Consistent marginals for a spin-½ chain with XZ, ZX, X and Z terms

Each site n ∈ ℤ has a spin ½, with Pauli matrices Xₙ, Yₙ, Zₙ, and

H = Σₙ [XₙZₙ₊₁ + ZₙXₙ₊₁ + Xₙ + 0.75 Zₙ].

Bound the ground-state energy per site, e, by requiring a cluster's density matrix to look translation invariant.

Gaps and percentages come from the printed, rounded numbers, unless stated otherwise.

On sites 1…4, sharing each term equally among its copies gives

K = (1/3) (X₁Z₂ + X₂Z₃ + X₃Z₄ + Z₁X₂ + Z₂X₃ + Z₃X₄) + (1/4) (X₁ + X₂ + X₃ + X₄) + (3/16) (Z₁ + Z₂ + Z₃ + Z₄),

whose translates add up to H. The lowest of the 16 levels of K is −1.62002. So e ≥ −1.6201 (bounds are verified and rounded outwards). Averaged over translations, the true state has the same reduced density matrix (marginal) on sites 1, 2, 3 and on 2, 3, 4, and minimizing ⟨K⟩ under that condition raises the bound to −1.5269. To see what matters, each row below requires one more operator to have the same mean on all its copies in the cluster. Each was picked for its gain and simplicity, from up to 13 tried at that step.

operator | copies' means in the previous optimal density matrix | e ≥ | part of the full gain so far | lost if only this row is dropped (from unrounded values)
XₙXₙ₊₁ | 0.51, 0.16, 0.51 | −1.5732 | 50% | 5%
YₙYₙ₊₁ | 0.60, 0.20, 0.60 | −1.5549 | 70% | 31%
ZₙZₙ₊₁ | −0.011, −0.079, −0.011 | −1.5440 | 82% | 3%
Xₙ | −0.72, −0.52, −0.52, −0.72 | −1.5363 | 90% | 17%
Zₙ | 0.52, 0.35, 0.35, 0.52 | −1.5283 | 98% | 9%

The multipliers of these conditions add terms that cancel between translates. Rounded, they give the certificate

K′ = 0.335 X₁Z₂ + 0.33 X₂Z₃ + 0.335 X₃Z₄ + 0.335 Z₁X₂ + 0.33 Z₂X₃ + 0.335 Z₃X₄ + 0.155 X₁ + 0.345 X₂ + 0.345 X₃ + 0.155 X₄ + 0.225 Z₁ + 0.15 Z₂ + 0.15 Z₃ + 0.225 Z₄ + 0.225 X₁X₂ − 0.45 X₂X₃ + 0.225 X₃X₄ + 0.105 Y₁Y₂ − 0.21 Y₂Y₃ + 0.105 Y₃Y₄ + 0.125 Z₁Z₂ − 0.25 Z₂Z₃ + 0.125 Z₃Z₄.

The lowest of the 16 levels of K′ is −1.53075. So e ≥ −1.5308. The last row's −1.5283 uses the multipliers before rounding, and the full −1.5269 uses all the conditions, in separate certificates.

Matrix-product states of bond dimension χ give e ≤ −1.5111 (χ = 2) and −1.5142 (χ = 4 to 32). The best product state found has −1.3599, so the correlation energy is about 0.1543. The table's three lower bounds impose no condition, equal means for the terms of H, and equal marginals. The gap from the third to −1.5142 is given relative to the correlation energy.

cluster | states | no condition | terms of H | marginals | gap | time
1, 2 | 4 | −2.020 | −2.020 | −2.020 | 328% | 0.2 s
1, 2, 3 | 8 | −1.834 | −1.576 | −1.576 | 40% | 0.01 s
1…4 | 16 | −1.6201 | −1.536 | −1.5269 | 8.2% | 0.02 s
1…5 | 32 | −1.652 | −1.5241 | −1.5224 | 5.3% | 0.04 s
1…6 | 64 | −1.600 | −1.5166 | −1.5155 | 0.84% | 0.09 s
1…7 | 128 | −1.595 | −1.5161 | −1.5155 | 0.84% | 2 s

Hence −1.5155 ≤ e ≤ −1.5142. The lower bound comes from the marginals on sites 1…6, by a separate certificate that is not printed. On sites 1…7, operators outside H close 32% of the gap left at −1.5161.

uncertified mean | optimum on 4 spins | on 7 | trial state
XₙZₙ₊₁ | −0.592 | −0.564 | −0.561
ZₙXₙ₊₁ | −0.592 | −0.564 | −0.561
Xₙ | −0.641 | −0.712 | −0.724
Zₙ | 0.398 | 0.432 | 0.441
XₙXₙ₊₁ | 0.428 | 0.483 | 0.493
YₙYₙ₊₁ | 0.369 | 0.328 | 0.321
ZₙZₙ₊₁ | −0.011 | −0.0001 | 0.001

The optimum has entropy 0.40 bits on sites 1…4 but 0.65 on 1, 2, 3, a drop that no translation-invariant state can have. On 1…7 the drop is 0.42 bits.

With coefficient g on O = Zₙ, equal marginals within sites 1…6 and freshly optimized trial states with χ ≤ 16 give:

g | e ≥ | e ≤ | product state | gap | ⟨O⟩ at the optimum | in the trial state
0.375 | −1.69397 | −1.69322 | −1.54822 | 0.52% | 0.511 | 0.510
0.75 | −1.5155 | −1.5142 | −1.3599 | 0.84% | 0.432 | 0.441
1.125 | −1.5037 | −1.5018 | −1.3643 | 1.4% | −0.714 | −0.742
1.5 | −1.800223 | −1.800193 | −1.711164 | 0.034% | −0.836 | −0.836
2.25 | −2.461482 | −2.461481 | −2.418741 | 0.0023% | −0.915 | −0.915